Searching for the best lower bound from a fixed number of operators: 8 electrons in 6 orbitals of the triplet [C]=C(C)N=O

The triplet C₃H₃NO (SMILES [C]=C(C)N=O, with its heavy atoms numbered from the left). Its heavy atoms lie in the xy plane. Bond lengths in Å: C1–C2 1.35; N–O 1.20. We keep 8 electrons in 6 localized ROHF/6-31G orbitals of the triplet, and freeze the other 28. Filled in the mean field: 1 = s(O), 2 = π(N–O), 3 = πz(C1–C2). Half filled: 4 = π*(N–O), 5 = pz(C1) − pz(N) + pz(O). Empty: 6 = πz*(C1–C2).

Let a_p and b_p remove an up and a down electron from orbital p, and E_pq = a_p†a_q + b_p†b_q. Then H = Σ h_pq E_pq + ½ Σ (pq|rs) (E_pq E_rs − δ_qr E_ps) is defined by these rounded integrals, with h_pq = h_qp and (pq|rs) = (qp|rs) = (rs|pq). Any others are set to zero. That can drop small repulsion integrals. With that and the rounding, this H is only a model of the active space. Energies are in millihartree.
h11 = −4155, h22 = −3632, h33 = −2434, h44 = −3325, h55 = −3079, h66 = −2025, h12 = −32, h14 = −8, h24 = 287, h35 = 393, h36 = 53, h56 = 379
(11|11) = 870, (11|22) = 533, (11|33) = 198, (11|44) = 537, (11|55) = 422, (11|66) = 204, (22|22) = 559, (22|33) = 267, (22|44) = 544, (22|55) = 454, (22|66) = 269, (33|33) = 438, (33|44) = 276, (33|55) = 321, (33|66) = 445, (44|44) = 547, (44|55) = 452, (44|66) = 281, (55|55) = 470, (55|66) = 327, (66|66) = 474
(12|12) = 61, (14|14) = 73, (15|15) = 43, (16|16) = 3, (23|23) = 3, (24|24) = 189, (25|25) = 16, (26|26) = 3, (34|34) = 4, (35|35) = 62, (36|36) = 115, (45|45) = 20, (46|46) = 5, (56|56) = 66
(11|12) = −5, (11|14) = −5, (11|24) = −215, (11|35) = −55, (11|36) = 7, (11|56) = −78, (22|12) = 6, (22|14) = 2, (22|24) = −29, (22|35) = −82, (22|56) = −91, (33|12) = 4, (33|14) = −2, (33|24) = 54, (33|35) = 19, (33|36) = −44, (33|56) = 23, (44|14) = 9, (44|24) = −24, (44|35) = −78, (44|36) = −5, (44|56) = −87, (55|12) = 2, (55|14) = 3, (55|24) = 26, (55|35) = −71, (55|36) = 14, (55|56) = −73, (66|12) = 4, (66|14) = −2, (66|24) = 52, (66|35) = 28, (66|36) = −36, (66|56) = 33
(12|14) = −64, (12|24) = −3, (12|35) = 2, (13|15) = −5, (14|24) = 8, (14|35) = −3, (14|36) = −2, (14|56) = −4, (15|16) = −11, (15|25) = 4, (15|45) = 3, (23|25) = −5, (23|26) = 2, (23|34) = 3, (23|45) = −5, (23|46) = 2, (24|35) = −23, (24|36) = −9, (24|56) = −11, (25|26) = −6, (25|34) = −4, (25|45) = 7, (25|46) = −4, (26|34) = 2, (26|45) = −4, (26|46) = 3, (34|45) = −6, (34|46) = 2, (35|36) = 25, (35|56) = 60, (36|56) = 28, (45|46) = −7

E₀ is the lowest energy of this finite-basis H for 8 electrons with total spin 1. ⟨H⟩ is linear in the moments γ_pq = ⟨E_pq⟩ and Γ(pq|rs) = ⟨E_pq E_rs⟩ − δ_qr γ_ps, the spin-free one- and two-electron reduced density matrices (RDMs). As H is real, we can take the state to be real, with γ_pq = γ_qp and Γ(pq|rs) = Γ(rs|pq) = Γ(qp|sr). Minimizing ⟨H⟩ over all values of the moments that meet a chosen set of necessary conditions is a semidefinite program, and gives a lower bound (the variational 2-RDM method, or bootstrap).

Our operators are the excitations E_pq, the triplet excitations M_pq = √6 b_p†a_q, the singlet pairs S_pq = b_q a_p + b_p a_q, the triplet pairs T_pq = √6 a_q a_p, the hole pairs S† and T†, and c_p = √2 a_p and c†. The square roots only clear fractions. Averaging a state over all directions of its spin leaves γ and Γ unchanged, so we always do so, for trial states too. Then γ and Γ determine the averages of our operators' products. Normal ordering gives
⟨E_pq†E_rs⟩ = δ_pr γ_qs + Γ(qp|rs)
⟨M_pq†M_rs⟩ = 3δ_pr γ_qs − Γ(qp|rs) − 2Γ(qs|rp)
⟨S_pq†S_rs⟩ = Γ(pr|qs) + Γ(ps|qr)
⟨T_pq†T_rs⟩ = Γ(pr|qs) − Γ(ps|qr)
For holes, add 2δ_pq w_rs + 2δ_rs w_pq − δ_ps w_rq − δ_rq w_ps to each Γ(pq|rs), where w = δ − γ.

The N-representability conditions that we impose are:
- Sum rules, two for the number of electrons and one for the total spin: Σ γ_pp = 8, Σ_r Γ(pq|rr) = 7γ_pq and Σ Γ(pq|qp) = −20.
- Box bounds: 0 ≤ γ_pp ≤ 2, 0 ≤ Γ(pp|qq) ≤ 4, and any other γ is within ±1 and Γ within ±2.
- ⟨A†A⟩ ≥ 0 for each single operator A above.
- The square O†O has ⟨O†O⟩ ≥ 0 for every real combination O of the operators in a chosen basis, so that their moment matrix ⟨A†B⟩ is positive semidefinite. It has a block for each type of operator, and the constant 1 counts as type E. Complete blocks give the P (S, T), Q (S†, T†) and G (E, M) conditions.

This H is small enough to diagonalize, so we do that first. To make a trial state, we take the main kets of the exact lowest state, and optimize and round their amplitudes. This trial state, which we don't normalize, gives an upper bound. In its kets, pq creates the singlet pair a_p†b_q† + a_q†b_p†, pp creates a_p†b_p†, and a lone p creates a_p†.
ψ = 50|11 22 33 4 5⟩ − 8|11 22 35 4 6⟩ − 7|11 22 66 4 5⟩ − 4|11 22 36 4 5⟩ + 3|11 22 33 4 6⟩ − 2|11 22 55 3 4⟩ + 2|11 22 55 4 6⟩ − 2|11 22 66 3 4⟩ + |11 44 55 2 3⟩
Its energy is U ≈ −15994.991, and its correlation energy, counted from its first ket, is 33. The orbitals hold 2.00, 2.00, 1.92, 1.00, 1.00 and 0.08 electrons. By the gap we mean U minus the lower bound, and by a gain or loss a rise or fall of the lower bound. We also solve with complete blocks beforehand, and use that bound and E₀ to judge our progress and decide when to stop.

We start with the operators that come nearest to annihilating ψ, those whose ⟨A†A⟩ in ψ is under 0.3 times its average over all states with this number and spin:
Block E: all but the constant, E11, E22, E33, E41, E42, E43, E44, E51, E52, E53, E55, E61, E62, E63, E64 and E65
Block M: all but M41, M42, M43, M44, M45, M51, M52, M53, M54, M55, M61, M62, M63, M64 and M65
Block S: S16, S26, S36, S44, S45, S46, S55, S56, S66
Block S†: all but S35†, S46†, S56† and S66†
Block T: T16, T26, T36, T46, T56
Block T†: all but T45†, T46† and T56†
Block c: c6
Block c†: c1†, c2†, c3†
The bound is then −17312.

We may add 11 operators, and want the smallest gap. We first choose them greedily. At each step we look for single operators or small groups that would rule out the current minimizer, and shortlist them, mainly by cheap estimates that use ψ. We try each candidate by solving again, and keep the one that raises the bound most per operator. Those that we show or work through are picked afterwards: the winner, and a sample that favours large gains and violations. Choices are made before rounding, and ties or very near ties are broken arbitrarily. Gains, losses and computed bounds follow from the rounded gaps, so a very small gain or loss shows as zero. Moments, matrix entries, weights and other diagnostics are each rounded from unrounded values, so they can disagree in the last digits, or show as zero when small. Numbers are computed in floating point unless they are called proved. Proved bounds are rounded outwards, and the windows between them come from the printed numbers, as do percentages. By the minimizer we mean the optimal moments, taken near their analytic centre if they aren't unique.

The dual solution is a certificate: it writes ⟨H⟩ as the bound plus nonnegative terms, such as weighted squares. A term's slack is its value in ψ, so the slacks add up to the gap and show where the bound, or ψ, falls short. In a tight certificate, an operator's square can therefore have a large weight only if the operator nearly annihilates ψ. A certificate's split into squares isn't unique, so squares that we quote in different places can come from different splits.

Step 1. The gap is 1317. We try 31 candidates.
Slack in each block or other part of the certificate, leaving out any that rounds to zero: box bounds 1102, single operators 176, E 11, M 14, S 7, S† 5, T† 2.
The off-diagonal moments that lower the minimizer's energy most, relative to ψ, are Γ(11|24) = 2 (0.00 in ψ; coefficient −430 in ⟨H⟩, counting every term with this moment), Γ(22|35) = 2 (−0.13 in ψ; coefficient −164 in ⟨H⟩) and Γ(22|56) = 2 (0.16 in ψ; coefficient −182 in ⟨H⟩).
As a check, we then solve for each operator not yet in block E, with these gains: the constant → 25; E11 → 25; E22 → 25; E33 → 22; E41 → 33; E42 → 135; E43 → 103; E44 → 15; E51 → 57; E52 → 92; E53 → 403; E55 → 68; E61 → 49; E62 → 50; E63 → 407; E64 → 35; E65 → 353.
And for each not yet in block M: M41 → 18; M42 → 32; M43 → 106; M44 → 13; M45 → 65; M51 → 53; M52 → 66; M53 → 162; M54 → 18; M55 → 195; M61 → 53; M62 → 58; M63 → 330; M64 → 32; M65 → 228.
And for each not yet in block S: S11 → 40; S12 → 0; S13 → 0; S14 → 4; S15 → 15; S22 → 26; S23 → 0; S24 → 29; S25 → 25; S33 → 359; S34 → 8; S35 → 289.
The best of these is also the best of our candidates. We keep E63, which moves an electron from πz(C1–C2) to πz*(C1–C2).

Step 2. The gap is 910. We try 30 candidates, and show 13.
Terms with most slack, taking at most one from each block: 120(2 + Γ(35|56)) has 209; the square of T45† with weight 71 has 141.
(a) The minimizer has Γ(33|33) = 0 (1.88 in ψ), Γ(36|36) = −0.81 (−0.26 in ψ; coefficient 115 in ⟨H⟩) and Γ(66|66) = 0.49. For O = S33 + 0.7 S66,
⟨O†O⟩ = 2Γ(33|33) + 0.98Γ(66|66) + 2.8Γ(36|36) = 0.00 + 0.48 − 2.27 = −1.79, against 3.1 in ψ.
Adding S33 gains 92.
(b) The minimizer has Γ(15|34) = −2 (0.00 in ψ; coefficient 0 in ⟨H⟩) and Γ(14|35) = 2.00 (0.00 in ψ; coefficient −6 in ⟨H⟩). For A = T13† and B = T45†,
⟨A†A⟩ = 6 − 3γ11 − 3γ33 + Γ(11|33) − Γ(13|31) = 0.00
⟨A†B⟩ = Γ(14|35) − Γ(15|34) = 4.00, ⟨B†B⟩ = 6 − 3γ44 − 3γ55 + Γ(44|55) − Γ(45|54) = 0
So O = A − B has ⟨O†O⟩ = −8.0, against 2.0 in ψ.
Adding T45† would constrain Γ(24|35), Γ(15|34) and γ14, whose box-bound terms have slack 75 + 12 + 4 = 91. It gains 94.
(c) The minimizer has Γ(14|35) = 2.00 (0.00 in ψ; coefficient −6 in ⟨H⟩), γ33 = 0.97, γ44 = 1, Γ(14|41) = −1.00 and Γ(35|53) = −0.75. For O = E14 − 0.9 E53,
⟨O†O⟩ = [γ44 + Γ(14|41)] + 0.81[γ33 + Γ(35|53)] − 1.8Γ(14|35) = 0.00 + 0.18 − 3.60 = −3.42, against 0.81 in ψ.
Adding E53 would constrain Γ(35|56) and Γ(24|35), whose box-bound terms have slack 209 + 75 = 284. It gains 322.
Gains from other candidates: E42 → 115; E53, E55 and E65 → 519; E55 → 87; E65 → 266; M52 → 62; M55 → 164; M62 → 45; M65 → 150; S56† → 88; T13, T23 and T45 → 66.
We keep E53. The new certificate has E53 in the square of E56 + 0.96 E53 + 0.88 E35 + 0.64 E66 + …, with weight 63, and its cross terms with E53 supply all of the coefficient 120 of Γ(35|56) in ⟨H⟩.

Step 3. The gap is 588. We try 30 candidates, and show 11.
Terms with most slack: the square of E63 + 0.72 E36 + 0.38 E35 + 0.27 E56 + … with weight 80 has 123; the square of T45† with weight 57 has 112; 38(2 − Γ(36|44)) has 76.
(a) The minimizer has Γ(35|55) = 1.77 (−0.05 in ψ; coefficient −142 in ⟨H⟩), Γ(33|55) = 0.80, Γ(35|53) = −0.76 and Γ(55|55) = 1.06. For O = S35 − 0.8 S55,
⟨O†O⟩ = [Γ(33|55) + Γ(35|53)] + 1.28Γ(55|55) − 3.2Γ(35|55) = 0.04 + 1.36 − 5.66 = −4.26, against 1.2 in ψ.
Adding S35 gains 107.
(b) The minimizer has Γ(14|56) = 2 (0.00 in ψ; coefficient −8 in ⟨H⟩), γ44 = 1, γ55 = 1.06, Γ(14|41) = −1.00 and Γ(56|65) = −0.44. For O = E14 − 0.9 E65,
⟨O†O⟩ = [γ44 + Γ(14|41)] + 0.81[γ55 + Γ(56|65)] − 1.8Γ(14|56) = 0.00 + 0.50 − 3.60 = −3.10, against 0.81 in ψ.
Adding E65 would constrain Γ(24|56) and Γ(14|56), whose box-bound terms have slack 44 + 16 = 60. It gains 98.
(c) The minimizer has Γ(25|26) = 2 (0.00 in ψ; coefficient −12 in ⟨H⟩) and Γ(26|26) = −2 (0.00 in ψ; coefficient 3 in ⟨H⟩). For A = M62, B = M25 and C = M26,
⟨A†A⟩ = 3γ22 − 2Γ(22|66) − Γ(26|62) = 2.84
⟨A†B⟩ = −3Γ(25|26) = −6, ⟨B†B⟩ = 3γ55 − 2Γ(22|55) − Γ(25|52) = 0.14
⟨A†C⟩ = −3Γ(26|26) = 6, ⟨B†C⟩ = 3γ56 − 2Γ(22|56) − Γ(25|62) = −0.03, ⟨C†C⟩ = 3γ66 − 2Γ(22|66) − Γ(26|62) = 0.09
So O = A + 0.8B − 0.8C has ⟨O†O⟩ = −16, against 5.8 in ψ.
Adding M62 would constrain Γ(25|26), Γ(26|46), Γ(26|34) and Γ(26|26), whose box-bound terms have slack 24 + 12 + 8 + 6 = 50. It gains 47.
Gains from other candidates: M51 → 45; M61 → 50; M64 → 54; M65 → 87; S11, S22 and S35 → 175; S33 → 75; S56† → 97; S66† → 99.
We keep S35. The new certificate has S35 in the square of S36 + 0.86 S35 + 0.6 S56 + 0.59 S66 + …, with weight 37, and its cross terms with S35 supply 38 of the coefficient 120 of Γ(35|56) in ⟨H⟩.

Step 4. The gap is 481. We try 29 candidates, and show 7.
Slack by part: box bounds 205, single operators 107, E 122, M 12, S 24, S† 6, T† 5.
(a) The minimizer has Γ(16|16) = −2 (0.00 in ψ; coefficient 3 in ⟨H⟩) and Γ(11|66) = 1.97 (0.16 in ψ). For A = M16 and B = M61,
⟨A†A⟩ = 3γ66 − 2Γ(11|66) − Γ(16|61) = 0.00
⟨A†B⟩ = −3Γ(16|16) = 6, ⟨B†B⟩ = 3γ11 − 2Γ(11|66) − Γ(16|61) = 3.05
So O = A − 0.8B has ⟨O†O⟩ = −7.6, against 3.7 in ψ.
Adding M61 would constrain Γ(15|16) and Γ(16|16), whose box-bound terms have slack 44 + 6 = 50. It gains 50.
(b) The minimizer has Γ(33|35) = −1.23 (−0.05 in ψ; coefficient 38 in ⟨H⟩), Γ(33|33) = 0 (1.88 in ψ), Γ(33|55) = 0.90 and Γ(35|53) = −0.57. For O = S33 + 0.9 S35,
⟨O†O⟩ = 2Γ(33|33) + 0.81[Γ(33|55) + Γ(35|53)] + 3.6Γ(33|35) = 0.00 + 0.27 − 4.43 = −4.16, against 4.4 in ψ.
Adding S33 gains 104.
Gains from other candidates: E65 → 91; M51 → 44; S35† → 75; S56† → 96; T15, T23 and T25 → 15.
We keep S33, which takes a singlet pair from πz(C1–C2).

Step 5. The gap is 377. We try 29 candidates, and show 13.
Terms with most slack: the square of T45† with weight 33 has 64; the square of E53 + 0.67 E56 + 0.63 E12 + 0.45 E35 + … with weight 51 has 47; 22(2 − Γ(15|16)) has 44.
(a) The minimizer has Γ(14|56) = 2 (0.00 in ψ; coefficient −8 in ⟨H⟩), γ44 = 1.00, γ55 = 1.09, Γ(14|41) = −1.00 and Γ(56|65) = −0.51. For O = E14 − 0.9 E65,
⟨O†O⟩ = [γ44 + Γ(14|41)] + 0.81[γ55 + Γ(56|65)] − 1.8Γ(14|56) = 0.00 + 0.47 − 3.60 = −3.13, against 0.81 in ψ.
Adding E65 would constrain Γ(24|56) and Γ(14|56), whose box-bound terms have slack 44 + 16 = 60. It gains 73.
(b) The minimizer has Γ(33|33) = 0.13 (1.88 in ψ), γ35 = 0.62 (−0.07 in ψ; coefficient 786 in ⟨H⟩), γ33 = 1.06, Γ(33|35) = −0.03, Γ(33|55) = 0.98 and Γ(35|53) = −0.81. For O = S33† + S35†,
⟨O†O⟩ = [4 − 4γ33 + 2Γ(33|33)] + [2 − γ33 − γ55 + Γ(33|55) + Γ(35|53)] + 2[2Γ(33|35) − 2γ35] = 0.02 + 0.02 − 2.60 = −2.56, against 0.21 in ψ.
Adding S35† gains 104.
(c) The minimizer has Γ(15|16) = 2 (0.00 in ψ; coefficient −22 in ⟨H⟩), γ11 = 2.00, γ66 = 0.93, Γ(11|11) = 2.00 and Γ(55|66) = 1.15. For O = S11† − 0.9 S56†,
⟨O†O⟩ = [4 − 4γ11 + 2Γ(11|11)] + 0.81[2 − γ55 − γ66 + Γ(55|66) + Γ(56|65)] − 3.6Γ(15|16) = 0.00 + 0.50 − 7.20 = −6.70, against 0.81 in ψ.
Adding S56† would constrain Γ(15|16), Γ(25|26) and Γ(25|46), whose box-bound terms have slack 44 + 24 + 16 = 84. It gains 105.
Gains from other candidates: E44 → 86; E64 → 38; M43 → 19; M45 → 61; M51 → 44; M54 → 35; M61 → 49; M62 → 43; S25 → 32; S46† → 78.
We keep S56†.

In tables, O combines the new operators, and perhaps some already in the basis, so that its square has a negative average at the minimizer.

Steps 6 to 11, showing only what we keep:
step | gap | add | O | ⟨O†O⟩ | in ψ | gain
6 | 271.9 | S35† | S33† + S35† | −1.6 | 0.21 | 92.6
7 | 179.3 | S46† | S46† − 0.8 S25† + 0.8 S34† | −6.0 | 0.82 | 78.0
8 | 101.3 | S66† | S66† + 0.8 S11† + 0.8 S24† | −12 | 3.8 | 29.1
9 | 72.2 | E44 | E44 − E66 − 0.8 E56 | −1.5 | 0.91 | 35.5
10 | 36.7 | E33 | E44 − 0.8 E66 − 0.5 E33 | −0.33 | 0.015 | 23.6
11 | 13.05 | E65 | E35 − 0.7 E24 + 0.3 E65 | −0.057 | 0.012 | 2.39

With 11 operators added, the bound is −16005.65 and the gap is 10.66.

Later choices can make earlier ones redundant, so we next try swaps. We take out each of the added operators in turn, try up to 20 likely others in its place, and list the best of them. For up to seven rounds we make the best swap, unless it gains very little. After the first round, a table may show only the best swap and a random sample of the others.

Swap 1. The gap is 10.66.
Terms with most slack: the square of S45† + 0.65 S26† − 0.35 S25† + 0.2 S34† + … with weight 63 has 1.7; the square of T36† + 0.39 T35† − 0.06 T24† + 0.04 T12† + … with weight 23 has 1.4; the square of E56 + 0.82 E35 − 0.51 E44 + 0.35 E66 + … with weight 87 has 1.1.
take out | gap without it | put in | gap then
E33 | 30.4 | 1 | 21.35
E44 | 53.2 | 1 | 9.60
E53 | 104.6 | E43 | 19.40
E63 | 62.0 | E43 | 12.41
E65 | 13.05 | 1 | 10.83
S33 | 19.08 | 1 | 10.34
S35 | 12.68 | 1 | 9.70
S35† | 28.46 | 1 | 10.04
S46† | 27.89 | E43 | 11.36
S56† | 95.8 | M51 | 52.2
S66† | 47.3 | E62 | 29.74
Without E44, the minimizer has Γ(33|33) = 0.54 (1.88 in ψ), γ66 = 0.66 (0.08 in ψ), γ56 = 0.30 (0.08 in ψ; coefficient 758 in ⟨H⟩), γ33 = 1.22, Γ(33|56) = 0.08, Γ(33|66) = 0.07, Γ(56|65) = −0.25, Γ(56|66) = −0.16 and Γ(66|66) = 0.11. For O = E66 + 0.8 E33 + 0.8 E56 − 1.5,
⟨O†O⟩ = [γ66 + Γ(66|66)] + 0.64[γ33 + Γ(33|33)] + 0.64[γ66 + Γ(56|65)] + 2.25 + 1.6Γ(33|66) + 1.6Γ(56|66) − 3γ66 + 1.28Γ(33|56) − 2.4γ33 − 2.4γ56 = 4.41 (diagonal) − 5.67 (cross terms) = −1.26, against 0.07 in ψ.
We swap E44 for the constant.

Swap 2. The gap is 9.60.
take out | gap without it | put in | gap then
1 | 53.2 | E11 | 9.77
E33 | 51.4 | E44 | 21.35
S33 | 10.56 | M63 | 9.48
S46† | 26.19 | E43 | 9.94
S56† | 95.1 | M51 | 51.4
Without S33, the minimizer has Γ(36|36) = −0.38 (−0.26 in ψ; coefficient 115 in ⟨H⟩). For A = M36, B = M56 and C = M63,
⟨A†A⟩ = 3γ66 − 2Γ(33|66) − Γ(36|63) = 0.212
⟨A†B⟩ = −2Γ(35|66) − Γ(36|65) = 0.061, ⟨B†B⟩ = 3γ66 − 2Γ(55|66) − Γ(56|65) = 0.11
⟨A†C⟩ = −3Γ(36|36) = 1.14, ⟨B†C⟩ = −3Γ(36|56) = 0.03, ⟨C†C⟩ = 3γ33 − 2Γ(33|66) − Γ(36|63) = 5.69
So O = A − 0.4B − 0.2C has ⟨O†O⟩ = −0.043, against 0.094 in ψ.
We swap S33 for M63.

Swap 3. The gap is 9.48.
take out | gap without it | put in | gap then
E33 | 60.6 | E44 | 32.1
E53 | 103.3 | E43 | 18.09
E65 | 16.27 | E55 | 13.25
S35 | 10.05 | M55 | 7.33
S56† | 96.7 | M51 | 53.0
S66† | 34.8 | E62 | 17.23
Without S35, the minimizer has Γ(36|36) = −0.364 (−0.26 in ψ; coefficient 115 in ⟨H⟩), γ33 = 1.92, γ55 = 1.00, γ66 = 0.088, Γ(33|66) = 0.023, Γ(35|56) = −0.250, Γ(36|55) = −0.06, Γ(36|63) = −0.015 and Γ(55|55) = 0.02. For O = M36 − 0.2 M63 − 0.15 M55,
⟨O†O⟩ = [3γ66 − 2Γ(33|66) − Γ(36|63)] + 0.04[3γ33 − 2Γ(33|66) − Γ(36|63)] + 0.0225[3γ55 − 3Γ(55|55)] + 1.2Γ(36|36) + 0.24[2Γ(35|56) + Γ(36|55)] = 0.233 + 0.229 + 0.066 − 0.437 − 0.134 = −0.043, against 0.049 in ψ.
We swap S35 for M55.

Swap 4. The gap is 7.33.
Slack by part: E 2.4, M 1.4, S 0.8, S† 2.6, T 0.1.
Terms with most slack: the square of M36 − 0.33 M33 − 0.2 M35 − 0.16 M63 + … with weight 63 has 1.5; the square of S36† − 0.64 S33† − 0.63 S35† − 0.54 S11† + … with weight 41 has 0.9; the square of E24 − 0.82 E56 − 0.73 E35 + 0.77 + … with weight 68 has 0.9.
take out | gap without it | put in | gap then
1 | 60.3 | E11 | 9.66
E65 | 18.00 | S35 | 14.09
M63 | 11.67 | E55 | 10.32
S35† | 18.67 | E55 | 7.10
S56† | 102.3 | M51 | 58.6
Without S35†, the minimizer has Γ(36|55) = −0.89 (0.00 in ψ; coefficient 28 in ⟨H⟩). For A = E36, B = E55 and C = E33,
⟨A†A⟩ = γ66 + Γ(36|63) = 0.10
⟨A†B⟩ = Γ(36|55) = −0.89, ⟨B†B⟩ = γ55 + Γ(55|55) = 1.18
⟨A†C⟩ = γ36 + Γ(33|36) = 0.03, ⟨B†C⟩ = Γ(33|55) = 1.85, ⟨C†C⟩ = γ33 + Γ(33|33) = 3.71
So O = A + 0.9B − 0.4C has ⟨O†O⟩ = −1.3, against 0.09 in ψ.
We swap S35† for E55.

Swap 5. The gap is 7.10.
take out | gap without it | put in | gap then
1 | 114.3 | E11 | 10.83
E33 | 170.3 | E44 | 23.70
E53 | 102.2 | E43 | 17.30
E55 | 18.67 | E44 | 7.15
E63 | 29.58 | E42 | 16.19
E65 | 26.40 | S35† | 14.82
M55 | 11.03 | S35† | 9.02
M63 | 12.18 | S35† | 10.32
S46† | 15.32 | E64 | 7.38
S56† | 91.5 | M51 | 47.8
S66† | 31.5 | E62 | 14.16
These swaps would gain very little, if anything, so we stop.

A greedy search favours the blocks that it has already opened. So for each block that lacks more than 6 operators at the start, we also try filling it first, and using the others only once it stops gaining. In both stages we undo any last steps that gain little per operator. These are the operators picked, with the gap after each:
Block E first: E63 → 910; E53 → 588; E65 → 490; E44 → 376; E33 → 272.9; the constant → 145.7; E61 → 96.6; E62 → 47.9; E64 → 23.61; E52 → 23.02; E51 → 22.64.
Block M first: M63 → 987; M55 → 810; M43 → 663; M45 → 583; M53 → 529; M62 → 475; M61 → 426; M44 → 415; M54 → 409; M64 → 397; M65 → 391.
Block S first: S33 → 958; S35 → 684; S11 → 643; S25 → 613; S24 → 581; S22 → 553; S34 → 526; S15 → 507; E53 → 263.5; S35† → 158.5; E63 → 111.3.
Block T first: T13, T23 and T45 → 1227; E63 → 844; E65 → 567; E55 → 447; E44 → 354; E33 → 226.4; S56† → 137.2; E53 → 61.3; S66† → 26.85.
We also try a beam search, with a tighter shortlist. It extends each basis by only its most promising candidates, and keeps the best four such bases of each size, counting those with equal gaps as one. It picks these, with the gap after each: E53 → 914; S66† → 640; S35† → 430; S56† → 212.2; S46† → 142.0; E63 → 88.2; E33 and E44 → 21.95; the constant → 15.65; E65 → 10.66; M63 → 9.09.

We can also work downwards, by completing blocks and then repeatedly dropping the new operators that the certificate needs least, until few enough are left:
blocks completed | new operators | gap with them all | left after pruning | gap
all | 69 | 4.01 | 1, E33, E53, E65, M63, S33, S35, S35†, S46†, S56†, S66† | 20.69
We also try completing block E, block M or block S, but even that doesn't beat the greedy choice, so we don't prune them.

The best choice that we kept is the constant, E33, E53, E55, E63, E65, M55, M63, S46†, S56† and S66†, with a gap of 7.10 against the greedy 10.66. It has 7 operators in common with the greedy choice.

Completing every block, which gives all of P, Q and G, would leave a gap of 4.01. Adding the T1 and T2 conditions as well, ⟨O†O + OO†⟩ ≥ 0 for every cubic O, would leave 0.640.

The sum-of-squares certificate for the conditions that we chose, rounded to rational numbers and verified in exact arithmetic, proves E₀ ≥ −16002.10. These are some of its main squares:
weight | operator | slack
207 | E66 + 0.95 E33 + 0.54 E35 − 2.07 + … | 0.6
111 | E24 − 0.54 E56 − 0.4 E35 − 0.27 + … | 0.7
107 | E36 + 0.35 E35 + 0.32 E56 − 0.21 + … | 0.6
76 | S36† − 0.08 S55† − 0.07 S56† − 0.07 S33† + … | 0.1
67 | M36 − 0.18 M66 − 0.16 M63 − 0.15 M55 + … | 1.6
9.2 | S55† + 0.6 S33† + 0.15 S56† + 0.13 S66† + … | 0.1
The sum E33 + E66 counts the electrons in πz(C1–C2) and πz*(C1–C2) together, and that number fluctuates much less than its parts: its variance is 0.0082 in ψ, against 0.11 for E66 alone.
Since E24 puts an electron into the nearly full π(N–O), it nearly annihilates ψ, and its square averages to only 0.0004 there.
Since E36 puts an electron into the nearly full πz(C1–C2), it nearly annihilates ψ, and its square averages to only 0.040 there.

With the trial state, we have proved −16002.10 ≤ E₀ ≤ −15994.99, a window of 7.11, or 22% of ψ's correlation energy. Our earlier diagonalization gave E₀ ≈ −15995.53, so the lower bound is off by 6.57 and the upper by 0.54.